Weighted Anderson clusters for the spin-1 Heisenberg J₁–J₄ chain

Each site n ∈ ℤ has a spin Sₙ of length 1 (ħ = 1), and

H = Σₙ [−Sₙ·Sₙ₊₁ + Sₙ·Sₙ₊₄].

Bound the ground-state energy per site, e, by sharing each coupling among its copies in a finite cluster, equally and then optimally.

Gaps come from the printed, rounded bounds.

If the translates of K add up to H, then e is at least K's lowest level. All bounds are verified and rounded outwards. On S₁…S₅, equal shares give

K = −(1/4) (S₁·S₂ + S₂·S₃ + S₃·S₄ + S₄·S₅) + S₁·S₅.

The lowest sectors of K begin at −2.238 for total spin 1 (15 multiplets), −2.431 for 2 (15), −2.572 for 3 (10) and −1.777 for 4 (4). So e ≥ −2.572.

The lowest multiplet has ⟨S₁·S₂⟩ = 0.29, ⟨S₂·S₃⟩ = 0.97, ⟨S₃·S₄⟩ = 0.97 and ⟨S₄·S₅⟩ = 0.29. To first order, moving part of a negative coupling to a copy with a lower mean raises the level. Optimizing and rounding gives

K = −0.35 S₁·S₂ − 0.15 S₂·S₃ − 0.15 S₃·S₄ − 0.35 S₄·S₅ + S₁·S₅.

The lowest sectors of K begin at −2.059 for total spin 0, −2.390 for 1, −2.4635 for 2 and −2.454 for 3. So e ≥ −2.464. This cluster's −2.461 in the table below uses the shares before rounding.

Matrix-product states of bond dimension χ give e ≤ −1.707 (χ = 2), −1.754 (χ = 4), −1.839 (χ = 8), −1.903 (χ = 16), −1.931 (χ = 32) and −1.938 (χ = 48). The table has each cluster's lower bound with equal shares, that level's total spin, and the bound with optimized shares. A gap is the distance to −1.938 as a fraction of |e| ≈ 1.938.

cluster | states | equal shares | total spin | gap | optimized | gap | time
S₁…S₅ | 243 | −2.572 | 3 | 33% | −2.461 | 27% | 0.02 s
S₁…S₆ | 729 | −2.454 | 2 | 27% | −2.422 | 25% | 0.06 s
S₁…S₇ | 2187 | −2.400 | 1 | 24% | −2.392 | 23% | 0.2 s
S₁…S₈ | 6561 | −2.418 | 0 | 25% | −2.392 | 23% | 1 s
S₁…S₉ | 19683 | −2.249 | 1 | 16% | −2.155 | 11% | 3 s

So −2.155 ≤ e ≤ −1.938. The lower bound comes from the row S₁…S₉, whose shares are listed below. On S₁…S₆ optimizing gains 0.032. With the rest kept equal, reweighting Sₙ·Sₙ₊₁ alone recovers over 99.9% of the unrounded gain; Sₙ·Sₙ₊₄ alone, under 0.1%.

On S₁…S₉, the rounded shares below, listed from left to right, prove e ≥ −2.155. At the optimum, some state of the lowest level gives all copies of a term one mean. The means are uncertified.

term | copies' means at equal shares | new shares | common mean at the optimum | trial state
Sₙ·Sₙ₊₁ | 0.72, 0.63, 0.62, 0.58, 0.58, 0.62, 0.63, 0.72 | −0.13, −0.1, −0.11, −0.16, −0.16, −0.11, −0.1, −0.13 | 0.699 | 0.667
Sₙ·Sₙ₊₄ | −1.43, −1.72, −1.76, −1.72, −1.43 | 0.43, 0.05, 0.04, 0.05, 0.43 | −1.456 | −1.271

Periodic rings have the uncertified energies per site −2.1047 for 9 sites (inside [−2.155, −1.938]) and −1.9227 for 10 (above).

With coupling J on Sₙ·Sₙ₊₄, the cluster S₁…S₅ has these rounded best shares. The upper bounds use χ ≤ 16.

J | equal-share bound | shares of Sₙ·Sₙ₊₁ | e ≥ | e ≤
0.25 | −1.178 | −0.3, −0.2, −0.2, −0.3 | −1.167 | −1.034
0.5 | −1.621 | −0.34, −0.16, −0.16, −0.34 | −1.571 | −1.308
1.5 | −3.551 | −0.4, −0.1, −0.1, −0.4 | −3.407 | −2.520
2 | −4.539 | −0.4, −0.1, −0.1, −0.4 | −4.352 | −3.147